Delsarte–Yudin and Cohn–Woo three-point bounds for 42 particles on the sphere S³ with the softened repulsion 1/(r² + 0.8)²

N = 42 classical particles lie on the unit sphere in ℝ⁴, and r is the chord between two. The energy E sums 1/(r² + 0.8)² over all 861 pairs, and E₀ is its minimum.

Bounds are rounded outwards (lower ones down, upper ones up). The percentages that pairs and triples leave or close come from the printed bounds, and shares of the slack are rounded so that they add up.

With t = x·y = 1 − r²/2, a pair has f(t) = 1/(2.8 − 2t)². The zonal polynomials of S³ are P₁ = t, P₂ = (4t² − 1)/3, P₃ = 2t³ − t, P₄ = (16t⁴ − 12t² + 1)/5, P₅ = (16t⁵ − 16t³ + 3t)/3, P₆ = (64t⁶ − 80t⁴ + 24t² − 1)/7, P₇ = 16t⁷ − 24t⁵ + 10t³ − t, … By the addition theorem, each structure factor S_k = 1 + (1/21) Σ_pairs P_k(t) is a sum of squares. For h = Σ c_k P_k,
E = 882 c₀ − 21 h(1) + Σ_pairs (f − h) + 21 Σ_(k≥1) c_k S_k,
so E₀ ≥ 882 c₀ − 21 h(1) if h ≤ f and c₁, c₂, … ≥ 0.

Where should h touch f? The uniform moments are ⟨t^j⟩ = 0, 1/4, 0, 1/8, 0, 5/64, 0, 7/128, … If S₁ to S_m vanished, a particle's 41 partners would have Σ t^j = 42⟨t^j⟩ − 1 = −1, 19/2, −1, 17/4, −1, 73/32, −1, 83/64, … up to j = m. Rule m, the Gauss or Radau quadrature for these sums, puts w partners at each root t of a polynomial. As f's derivatives are nonnegative, its Hermite interpolant there is an h ≤ f. Each has c_k ≥ 0, and proves E₀ ≥ 21 Σ w f. The last column is the rule's own 1 + Σ w P_(m+1)(t), which no real configuration can make negative. All entries are calculated from the unrounded t and w.
m | polynomial | t (w) | f(t) | lower bound | S_(m+1)
1 | 41t + 1 | −0.024 (41) | 0.1232 | 106.0 | −13
2 | (t + 1)(80t − 17) | −1 (8.01), 0.213 (32.99) | 0.04340, 0.1773 | 130.1 | −13
3 | 74t² + 6t − 17 | −0.522 (19.81), 0.440 (21.19) | 0.06771, 0.2715 | 148.98 | −6.4
4 | (t + 1)(102t² − 22t − 17) | −1 (2.75), −0.314 (21.94), 0.530 (16.31) | 0.04340, 0.08506, 0.3304 | 154.85 | −6.0
5 | 28t³ + 6t² − 12t − 1 | −0.733 (9.24), −0.081 (19.49), 0.600 (12.26) | 0.05496, 0.1139, 0.3903 | 157.840 | −2.6
6 | (t + 1)(176t³ − 6t² − 66t + 1) | −1 (1.1), −0.603 (11.51), 0.015 (17.51), 0.622 (10.88) | 0.04340, 0.06230, 0.1304, 0.4132 | 158.439 | −0.60
7 | 96t⁴ + 80t³ − 42t² − 30t + 1 | −0.929 (2), −0.561 (11.36), 0.032 (16.93), 0.625 (10.71) | 0.04608, 0.06502, 0.1336, 0.4160 | 158.485 | 5.1
At m = 8, the rule has a root outside (−1, 1). Rule 7 has S₉ = 2.9, S₁₀ = −2.6, S₁₁ = 0.68, S₁₂ = 1.1, S₁₃ = 0.96. Imposing S_k ≥ 0 up to k = 24 gives 158.505.

For an explicit h of degree 6, round the nodes to −1, −0.6, −0.6, 0, 0, 0.6, 0.6 (doubled where h is tangent). Calculated unrounded and shown to 6 decimals, f's divided differences are
order 0: 0.043403, 0.0625, 0.0625, 0.127551, 0.127551, 0.390625, 0.390625
order 1: 0.047743, 0.0625, 0.108418, 0.182216, 0.438457, 0.976563
order 2: 0.036892, 0.076531, 0.122996, 0.427068, 0.896843
order 3: 0.039638, 0.077442, 0.253394, 0.782958
order 4: 0.037803, 0.146627, 0.441304
order 5: 0.068015, 0.245564
order 6: 0.110969
h = 0.043403 + 0.047743(t + 1) + 0.036892(t + 1)(t + 0.6) + 0.039638(t + 1)(t + 0.6)² + 0.037803(t + 1)(t + 0.6)²t + 0.068015(t + 1)(t + 0.6)²t² + 0.110969(t + 1)(t + 0.6)²t²(t − 0.6)
= 0.127551 + 0.182216t + 0.183586t² + 0.164991t³ + 0.214068t⁴ + 0.245564t⁵ + 0.110969t⁶
= 0.208875 + 0.34145 P₁ + 0.304917 P₂ + 0.205277 P₃ + 0.110243 P₄ + 0.046043 P₅ + 0.012137 P₆.
Here f − h = (t + 1)(t + 0.6)²t²(t − 0.6)² f⁽⁷⁾(ξ)/5040 ≥ 0, h(1) = 1.22894 and E₀ ≥ 158.42.

Could real particles follow rule 7? Call its shells A, B, C, D. The polynomials ℓ_a = Σ ℓ_ak P_k that are 1 on shell a and 0 on the others are 0.0232 − 0.2755 P₁ + 0.1307 P₂ − 0.9084 P₃, 0.3348 − 0.3488 P₁ + 0.7892 P₂ + 1.9308 P₃, 0.3235 − 0.267 P₁ − 1.9212 P₂ − 1.4802 P₃, 0.3185 + 0.8913 P₁ + 1.0013 P₂ + 0.4578 P₃. Sums of their products would be uniform averages, so a pair in shell c, at t, would carry 42 Σ ℓ_ak ℓ_bk P_k(t)/n_k − ℓ_a(1)δ_bc − ℓ_b(1)δ_ac triangles with the other sides a and b, where n_k = 1, 4, 9, 16 counts harmonics. The table uses the unrounded t and ℓ, and takes each triangle on one of its sides.
ab on c | Gram determinant | count
AA on A | −3.196 | −0.057
AB on A | −2.01 | 0.187
AC on A | −0.673 | −0.401
AD on A | −0.038 | 1.275
BB on A | −1.077 | −0.714
BC on A | −0.146 | 2.921
BD on A | 0.083 | 8.961
CC on A | 0.133 | 13.905
CD on A | −0.292 | 0.507
DD on A | −1.37 | −0.036
BB on B | −0.296 | 0.865
BC on B | 0.39 | 5.176
BD on B | 0.374 | 4.44
CC on B | 0.682 | 6.654
CD on B | 0.272 | 4.586
DD on B | −0.533 | 0.099
CC on C | 0.997 | 5.207
CD on C | 0.609 | 4.615
DD on C | 0.243 | 2.956
DD on D | 0.317 | 4.934
The count is negative for AA on A, AC on A, BB on A and DD on A. The count is positive, although a negative determinant forbids the triangle, for AB on A, AD on A, BC on A, CD on A, BB on B and DD on B.

For three distinct particles x, y, z let u = x·y, v = x·z, p = y·z − uv and q = (1 − u²)(1 − v²). The zonal polynomials of the azimuths about x become Q₀ = 1, Q₁ = p, Q₂ = (3p² − q)/2, Q₃ = (5p³ − 3pq)/2, Q₄ = (35p⁴ − 30p²q + 3q²)/8, Q₅ = (63p⁵ − 70p³q + 15pq²)/8, … Averaged over triples, M_k[i, j] = 40⟨u^i v^j Q_k⟩ + ⟨u^(i+j) (1 − u²)^k⟩ is positive semidefinite, by the same addition theorem, and the Gram determinant requires q ≥ p². A semidefinite program adds this up to total degree D, and interval arithmetic verifies its bound.
D | moments | nearest shells t (w) with w > 0.06, uncertified | lower bound | seconds
14 | 146 | …, −0.39 (1), −0.12 (7.2), 0.09 (11.1), 0.61 (2.9), 0.63 (7.7) | 158.509 | 3.0
16 | 203 | …, −0.12 (8.9), 0.11 (9.1), 0.26 (0.9), 0.63 (10.2), 0.69 (0.1) | 158.541 | 9.6

The best of 1000 numerical descents has, numerically, 4 kinds of site (24 + 12 + 4 + 2), with t from −1 to 0.692. Its verified energy gives 158.541 ≤ E₀ ≤ 158.690. Random positions average 184.63, so the correlation energy (the amount that the upper bound saves) is 25.94. Pairs alone leave 0.71% of the correlation energy. Triples close 2.2% of that at D = 14 and 19.5% at D = 16, leaving 0.57%.

At D = 16 the gain over pairs (uncertified) falls to 49% without M₁, 80% without M₂, 65% without M₃ and 93% without M₄. It stays above 95% without any one of q ≥ p², M₀ and M₅. These tests don't cover the other constraints. S₁ to S₁₀ are 0, 0, 0, 0, 0, 0.0089, 0.19, 5.4, 0.51, 0.43 in the relaxed optimum (where 0 means under 10⁻⁴) and 0, 4.5×10⁻⁵, 9.8×10⁻⁵, 0.014, 0.00042, 0.037, 0.71, 4.5, 0.54, 0.62 in the trial. On the trial, the certificate's slack comes from penalized triangles (58%), M₂ (19%), M₃ (7%), M₄ (6%) and smaller terms (10%).